The 5dπ level of C⁵⁺ beside an antiproton at R = 6 bohr

An electron in ℝ³ has H = −½Δ − 6/r_A + 1/r_B in atomic units, with A and B fixed 6 apart. In ξ = (r_A+r_B)/6 and η = (r_B−r_A)/6, 5dπ has axial angular momentum m = 1, 2 nodes in ξ and one node in η. We enclose the 5dπ eigenvalue E.

Bounds are rounded outwards (lower ones down, upper ones up). Gaps and percentages come from the printed numbers, unless stated otherwise.

At R = 0 the level is the 5d state of charge 5, at −1/2. At large R, 5dπ becomes A's n = 5 parabolic state with n₁ = 2, n₂ = 1, at −18/25.

With E = −(1/18)p², 2r_Ar_B(H−E) splits into
X = −∂(ξ²−1)∂ + 1/(ξ²−1) + p²(ξ²−1) − 30ξ on ξ > 1 and Y = −∂(1−η²)∂ + 1/(1−η²) + p²(1−η²) − 42η on |η| < 1.
Let α be X's third eigenvalue, and β Y's second. Both grow with p, and they cancel at the p of 5dπ. So any p and λ with α ≥ λ ≥ −β prove E ≥ −(1/18)p², and the reverse inequalities prove the reverse.

For a lower bound take p = 3.3 and λ = 1.2, and put ν = 30/2p = 50/11 and x = 6.6(ξ−1). Expand in Laguerre functions, f = √x e^(−x/2) Σ cₖLₖ⁽¹⁾(x), whose squared norms go as the binomials C(k+1,1). X is the diagonal 13.2(k+1) − ν(ν−1) − 30, plus D†D with D = x d/dx + x/2 − 39/11, minus 3.3/(x+13.2). D†D is a sum of squares that link neighbouring k. The last term is −1/4 plus more squares, since f²x/(x+13.2) is the minimum of (f−d)² + xd²/13.2 over a second series d with coefficients dₖ. Dropping the squares that reach k ≥ 4 can only lower X − 1.2. It leaves a diagonal tail ≥ 18.4 and this form, exact in the proof and rounded here:
−34.37c₀² − 42.33c₁² − 23.90c₂² + 20.94c₃² + (3.045c₀ + 2c₁)² + 2(2.045c₁ + 3c₂)² + 3(1.045c₂ + 4c₃)² + 0.25(c₀ − d₀)² + 0.5(c₁ − d₁)² + 0.75(c₂ − d₂)² + (c₃ − d₃)² + 0.03788(d₀ − d₁)² + 0.1136(d₁ − d₂)² + 0.2273(d₂ − d₃)².
Gaussian elimination, here and below on the exact form, gives the pivots 0.288 (d₀), −25.1 (c₀), 0.647 (d₁), −28.4 (c₁), 1.07 (d₂), 2.86 (c₂), 1.17 (d₃), 14.8 (c₃). Each negative one counts an eigenvalue under λ, and with 2 negative pivots, α ≥ 1.2.

On series Σ (2l+1)uₗPₗ⁽¹⁾(η) of associated Legendre functions, Y + 1.2 has the form Σ C(l+1,2)[(2l+1)(l²+l−40.8)uₗ² + 42(l+2)(uₗ−uₗ₊₁)² + 10.89(l+2)(l+3)(uₗ−uₗ₊₂)²/(2l+3)]. Dropping the squares that reach l ≥ 10 leaves a tail ≥ 69.2 and this symmetric 9×9 band matrix:
l | diagonal | to l+1 | to l+2 | pivot
1 | 35.74 | −126 | −26.14 | 35.7
2 | 201.3 | −504 | −93.34 | −243
3 | 798.3 | −1260 | −217.8 | 2242
4 | 2417 | −2520 | −415.8 | 1979
5 | 6069 | −4410 | −703.7 | 2579
6 | 13307 | −7056 | −1098 | 3680
7 | 26342 | −10584 | −1614 | 6934
8 | 45896 | −15120 | – | 20848
9 | 58800 | – | – | 42592
With one negative pivot, β ≥ −1.2 and E ≥ −(1/18)(3.3)² ≥ −0.6050.

For an upper bound keep every square, but set the coefficients with k ≥ 4 or l ≥ 10 to zero, which can only raise α and β. At p = 3.28, λ = 1 and ν = 375/82, X − 1 gives
−34.47c₀² − 42.70c₁² − 24.69c₂² + 19.56c₃² + (3.073c₀ + 2c₁)² + 2(2.073c₁ + 3c₂)² + 3(1.073c₂ + 4c₃)² + 4(0.07317c₃)² + 0.25(c₀ − d₀)² + 0.5(c₁ − d₁)² + 0.75(c₂ − d₂)² + (c₃ − d₃)² + 0.03811(d₀ − d₁)² + 0.1143(d₁ − d₂)² + 0.2287(d₂ − d₃)² + 0.3811d₃²,
with pivots 0.288 (d₀), −25.0 (c₀), 0.647 (d₁), −28.5 (c₁), 1.07 (d₂), 2.36 (c₂), 1.55 (d₃), −1.61 (c₃), so α < 1. Y + 1 gives Σ C(l+1,2)[(2l+1)(l²+l−41)uₗ² + 42(l+2)(uₗ−uₗ₊₁)² + 10.7584(l+2)(l+3)(uₗ−uₗ₊₂)²/(2l+3)]:
l | diagonal | to l+1 | to l+2 | pivot
1 | 34.82 | −126 | −25.82 | 34.8
2 | 197.2 | −504 | −92.21 | −259
3 | 787.0 | −1260 | −215.2 | 2147
4 | 2393 | −2520 | −410.8 | 1915
5 | 6025 | −4410 | −695.2 | 2406
6 | 13234 | −7056 | −1084 | 2869
7 | 26230 | −10584 | −1595 | 889
8 | 48003 | −15120 | – | −166393
9 | 82443 | – | – | 89131
With 2 negative pivots, β < −1 and E < −0.5976.

Keeping N Laguerre and L Legendre terms, and tuning p, gives these bounds on E. The spreads are the distances between the two bounds on α, and on β, at the true p.
N | L | α spread | β spread | lower | upper | gap/(−E) | time
0 | 0 | – | – | −1.91 | none | – | 6 ms
4 | 3 | 0.0002 | 38 | −1.12 | −0.38 | 123% | 10 ms
4 | 5 | 0.0002 | 10 | −0.712 | −0.555 | 26% | 8 ms
4 | 7 | 0.0002 | 1 | −0.619 | −0.597 | 3.7% | 6 ms
4 | 9 | 0.0002 | 0.02 | −0.60025 | −0.59995 | 0.050% | 6 ms
4 | 11 | 0.0002 | 9×10⁻⁵ | −0.5999840 | −0.5999796 | 0.00073% | 6 ms
5 | 13 | 2×10⁻⁶ | 2×10⁻⁷ | −0.599981141 | −0.599981102 | 6.5×10⁻⁶% | 7 ms
The first row, with no squares, solves 12p + 15/p − 225/p² = 66.25. With long cuts but one whole group of squares omitted, the bound is −1.23 without 42(1−η) (105% too low), −0.729 without p²(1−η²) (22% too low), −0.722 without D†D (20% too low) and −0.60099 without the differences of the dₖ (0.17% too low).

Uncertified, the eigenfunctions of X and Y for 5dπ have ⟨ξ⟩ = 1.852, ⟨ξ²⟩ = 3.963, ⟨η⟩ = 0.606 and ⟨η²⟩ = 0.435. So ⟨1/r_A⟩ = (1/3)(1.852 + 0.606)/(3.963 − 0.435) = 0.232, ⟨1/r_B⟩ = (1/3)(1.852 − 0.606)/(3.963 − 0.435) = 0.118. Their unrounded values give ⟨−½Δ⟩ = 0.676 and, by the virial theorem, dE/dR = −0.013.

Changing B's charge at R = 6, cuts that reach a gap of 0.01% before rounding give:
Z_B | p | N | L | E
0 | 3.6 | 5 | 10 | [−0.72002, −0.71999]
−0.25 | 3.5 | 5 | 10 | [−0.68959, −0.68956]
−0.5 | 3.4 | 5 | 10 | [−0.65944, −0.65941]
−0.75 | 3.4 | 4 | 10 | [−0.62959, −0.62953]
−1 | 3.3 | 4 | 10 | [−0.60001, −0.59997]
−1.25 | 3.2 | 4 | 10 | [−0.57072, −0.57069]
−1.5 | 3.1 | 4 | 10 | [−0.54174, −0.54169]